N-representability conditions beyond T1 and T2: 6 electrons in 6 orbitals of CrO₂H₂²⁻ with its Cr–O3 bond stretched to 2.60 Å

CrO₂H₂²⁻, tetrahedral at the metal, with its Cr–O3 bond stretched from 1.65 to 2.60 Å. Its heavy atoms lie in the xy plane. We keep 6 electrons in 6 atom-centred combinations of RHF/def2-SVP orbitals, and freeze the other 38. They are 1 = s(O3), 2 = sd(Cr→O3), 3 = p(O3→Cr), 4 = pz(O3), 5 = dyz(Cr), 6 = dxz(Cr).

H = Σ h_pq E_pq + ½ Σ (pq|rs)(E_pq E_rs − δ_qr E_ps), where E_pq = a_p†a_q + b_p†b_q, and a and b annihilate up and down electrons. Our bounds are for this finite model, defined by these rounded integrals, with h_pq = h_qp, (pq|rs) = (qp|rs) = (rs|pq) and all others zero. Repulsion integrals under 2 were replaced by their mean field. All energies are in millihartree.
h11 = −3504, h22 = −1209, h33 = −2713, h44 = −2836, h55 = −1079, h66 = −970, h12 = −82, h13 = −109, h23 = −74, h45 = 3, h46 = −2, h56 = 74
(11|11) = 772, (11|22) = 223, (11|33) = 674, (11|44) = 729, (11|55) = 194, (11|66) = 192, (22|22) = 597, (22|33) = 253, (22|44) = 225, (22|55) = 596, (22|66) = 575, (33|33) = 665, (33|44) = 632, (33|55) = 225, (33|66) = 219, (44|44) = 749, (44|55) = 197, (44|66) = 195, (55|55) = 689, (55|66) = 628, (66|66) = 668
(12|12) = 2, (13|13) = 128, (14|14) = 147, (23|23) = 8, (25|25) = 21, (26|26) = 22, (34|34) = 35, (56|56) = 28
(11|12) = 11, (11|13) = −24, (11|23) = −7, (11|45) = 2, (11|46) = −3, (11|56) = −8, (22|12) = −17, (22|13) = 32, (22|23) = 5, (22|45) = 5, (22|46) = −4, (22|56) = −24, (33|12) = 8, (33|13) = 31, (33|23) = −4, (33|46) = −2, (33|56) = −6, (44|12) = 9, (44|13) = 8, (44|23) = −4, (44|45) = 2, (44|46) = −3, (44|56) = −9, (55|12) = −20, (55|13) = 25, (55|23) = −3, (55|45) = 8, (55|46) = −6, (55|56) = −20, (66|12) = −19, (66|13) = 24, (66|23) = −2, (66|45) = 7, (66|46) = −6, (66|56) = −21
(12|13) = −6, (12|23) = 2, (13|23) = 8, (13|56) = −2, (14|24) = 3, (14|25) = −3, (14|26) = 2, (14|34) = 12, (14|35) = −2, (23|56) = −3, (25|34) = −2

We want a narrow window on the energy E of the lowest singlet. What should we reach for if even the three-index conditions T1 and T2 aren't enough? The variational 2-RDM (two-electron reduced density matrix) lower bound, or bootstrap, is a semidefinite program. Its unknowns are the one- and two-body moments (expectation values), and it minimizes ⟨H⟩ under conditions that the true state meets. The moments that it finds, the minimizer, need not be those of any state. They can be taken real, and averaged over spin rotations and the changes of orbitals' signs that leave H unchanged. We start with the sum rules ⟨N⟩ = 6, ⟨E_pq N⟩ = 6⟨E_pq⟩ and ⟨S²⟩ = 0, and with ⟨O†O⟩ ≥ 0 for every O that removes two electrons (the P condition), adds two (Q) or moves one (G). Once we have added the three-index conditions, we set a target for the gap. At each step we try several further conditions, and keep the cheapest that meets the target, or else the cheapest that gains at least three quarters as much as the best.

For orbital 1, say, n1 = E11, m1 = 2 − n1, q1 = n1 − 1, S1 is its spin, and z1 and s1 project on zero and single occupation. A configuration lists the number of electrons in each orbital. The upper bound comes from a trial state, here the lowest singlet eigenvector, at −8973.625. Its main configurations, with their weights rounded down, are 202110 67.2%, 211110 10.3%, 211200 9.8%, 202101 8.4%, 211101 1.2%, 202200 0.97%. Numbers are computed in floating point unless they are called proved. Proved bounds are rounded outwards. Unproved energies and gains can be off by 1 in their last digit, as we round them so that they add up. Working uses the printed numbers, an expectation value given without working uses the unrounded moments, and a 0 may be a small number rounded.

P, Q and G give −8982.581, which leaves a gap of 8.956. We show a few of the moments, rounded, in units of 10⁻⁴. We mostly pick ones that differ a lot from the trial state's, or that a test below depends on.
moment | meaning | trial state | minimizer
m3 | holes in p(O3→Cr) | 2348 | 3499
n2 | electrons in sd(Cr→O3) | 2414 | 3546
z3 | p(O3→Cr) empty | 97 | 90
m3q4 | holes in p(O3→Cr) times excess electrons in pz(O3) | 1172 | 1948
S2·S3 | spin correlation of sd(Cr→O3) and p(O3→Cr) | −1595 | −2404
E23 | an electron from p(O3→Cr) to sd(Cr→O3) | 5158 | 5365
E23² | a pair from p(O3→Cr) to sd(Cr→O3) | 622 | −689
Against the trial state, the minimizer changes the terms of H that move no electrons by −4.86. Among the others, it saves most on moving an electron from p(O3→Cr) to sd(Cr→O3) (−4.56).

Erdahl's T1 condition is ⟨O†O + OO†⟩ ≥ 0 for any sum O of products of three annihilators. The three-body terms cancel. T2 is like T1, but for products of a creator followed by two annihilators. The negative eigenvalues of the whole T1 matrix, over spin orbitals, add up to −346 in those units, with most weight on products of the orbitals 234 (17%), 235 (15%), 245 (10%) and 345 (10%). Those of T2 add up to −3194, led by 2†23 (7%), 5†25 (6%), 5†35 (5%) and 4†34 (4%).

To find the numbered tests, we scan thousands of simple inequalities at the minimizer, and pick a few that it breaks, favouring short ones with a large estimated gain.

(1) X = m3 − q4, or 3 less the electrons in p(O3→Cr) and pz(O3), takes integer values, so X² ≥ X.
⟨X⟩ = ⟨m3 − q4⟩ = 3499 − 1628 = 1871
⟨X²⟩ = ⟨1 + m3 + 2 z3 − s4 − 2 m3q4⟩ = 10000 + 3499 + 2(90) − 8340 − 2(1948) = 1443
⟨½X(X − 1)⟩ = ½(1443) − ½(1871) = −214, which is impossible. The trial state gives 108.

T2′ extends T2 by letting each of its two squares add its own single annihilators, on any of the same orbitals, to O.
Adding all of T1, which costs 2695, leaves 8.684. Adding all of T2′ as well, which costs 30201, leaves 0.308.

Step 1. Together they give −8973.933, which leaves a gap of 0.308. We set a target of 0.03.
moment | meaning | trial state | minimizer
m3 | holes in p(O3→Cr) | 2348 | 2703
n2 | electrons in sd(Cr→O3) | 2414 | 2768
S2·S4 | spin correlation of sd(Cr→O3) and pz(O3) | −132 | −239
E23 | an electron from p(O3→Cr) to sd(Cr→O3) | 5158 | 5175
E31 | an electron from s(O3) to p(O3→Cr) | −241 | −212
Against the trial state, the minimizer changes the terms of H that move no electrons by −0.46. Among the others, it saves most on moving an electron from s(O3) to p(O3→Cr) (−0.29), then an electron from p(O3→Cr) to sd(Cr→O3) (−0.24), then an electron from pz(O3) to dyz(Cr) (−0.13).

We can ask that a few orbitals have a positive reduced density matrix, with only the electron numbers and spins that the other orbitals can complete. Its higher moments are new unknowns, shared with any other condition on those orbitals. Three-positivity is ⟨O†O⟩ ≥ 0 for every O with terms of degree one and three, with the three-body moments as new unknowns.
A condition's cost is its number of Lagrange multipliers: one for an equation or inequality, and r(r + 1)/2 for each spin block with r rows, which makes 2034 for P, Q and G. Its least eigenvalue is that of its matrix at the current minimizer, in the moments' units, with a row for each distinct product of operators. Its gain is the rise in the bound when we add it and solve again. A density matrix has a row for each allowed state. Higher moments are chosen to make the least eigenvalue as large as possible, even where kept conditions share them.
To search for good orbitals for a type and size of condition, we find its least eigenvalue on up to 20 sets, and try those where it is lowest.
condition | cost | least eigenvalue | gain
density matrix of {2,3,4} | 105 | −2.0 | 0.202
density matrix of {1,2,3,4} | 860 | −0.94 | 0.265
density matrix of {2,3,4,5} | 860 | −0.97 | 0.267
density matrix of {2,3,4,6} | 860 | −0.93 | 0.227
density matrices of all triples | 2100 | −2.0 | 0.227
three-positivity on {2,3,4,5} | 5732 | −8.2 | 0.196
three-positivity on {1,2,3,4,5} | 21330 | −10 | 0.268
three-positivity on {2,3,4,5,6} | 21330 | −14 | 0.268
We keep the density matrix of {2,3,4}, and the gap falls to 0.106.

Step 2. The unit is now 10⁻⁵.
moment | meaning | trial state | minimizer
m3 | holes in p(O3→Cr) | 23479 | 23878
S2·S4 | spin correlation of sd(Cr→O3) and pz(O3) | −1317 | −1488
S3·S5 | spin correlation of p(O3→Cr) and dyz(Cr) | −1138 | −1300
E23 | an electron from p(O3→Cr) to sd(Cr→O3) | 51576 | 51618
E31 | an electron from s(O3) to p(O3→Cr) | −2411 | −2321

The Brillouin conditions are ⟨[H, E_pq]⟩ = 0, which holds in any eigenstate.
condition | cost | least eigenvalue | gain
Brillouin conditions | 15 | – | 0.003
density matrix of {3,4,5} | 105 | −0.75 | 0.018
density matrix of {1,3,4,5} | 860 | −1.0 | 0.067
density matrix of {2,3,4,5} | 860 | −0.70 | 0.065
density matrix of {3,4,5,6} | 860 | −0.68 | 0.030
three-positivity on {2,3,4,5} | 5732 | −15 | 0.052
three-positivity on {1,2,3,4,5} | 21330 | −20 | 0.095
three-positivity on {2,3,4,5,6} | 21330 | −29 | 0.070
We keep three-positivity on {1,2,3,4,5}, and the gap falls to 0.011.

These two additions cost 21435, and meet the target. Leaving out each addition in turn would lose 0.029 and 0.095. With our additions but without T2′, the gap would be 0.101.

For the conditions that we kept, the Lagrange multipliers write H as a constant plus terms with nonnegative expectation values (a sum-of-squares certificate, too long to print). Rounding them and the trial state, checking in exact arithmetic and rounding the result outwards proves −8973.637 ≤ E ≤ −8973.625.
Evaluating the certificate in the trial state shows where the remaining gap is, rounded so as to add up: 0.001 in P, 0.001 in G, 0.003 in all of T2′, 0.002 in the density matrix of {2,3,4} and 0.004 in three-positivity on {1,2,3,4,5}. The other conditions have under 0.001 each.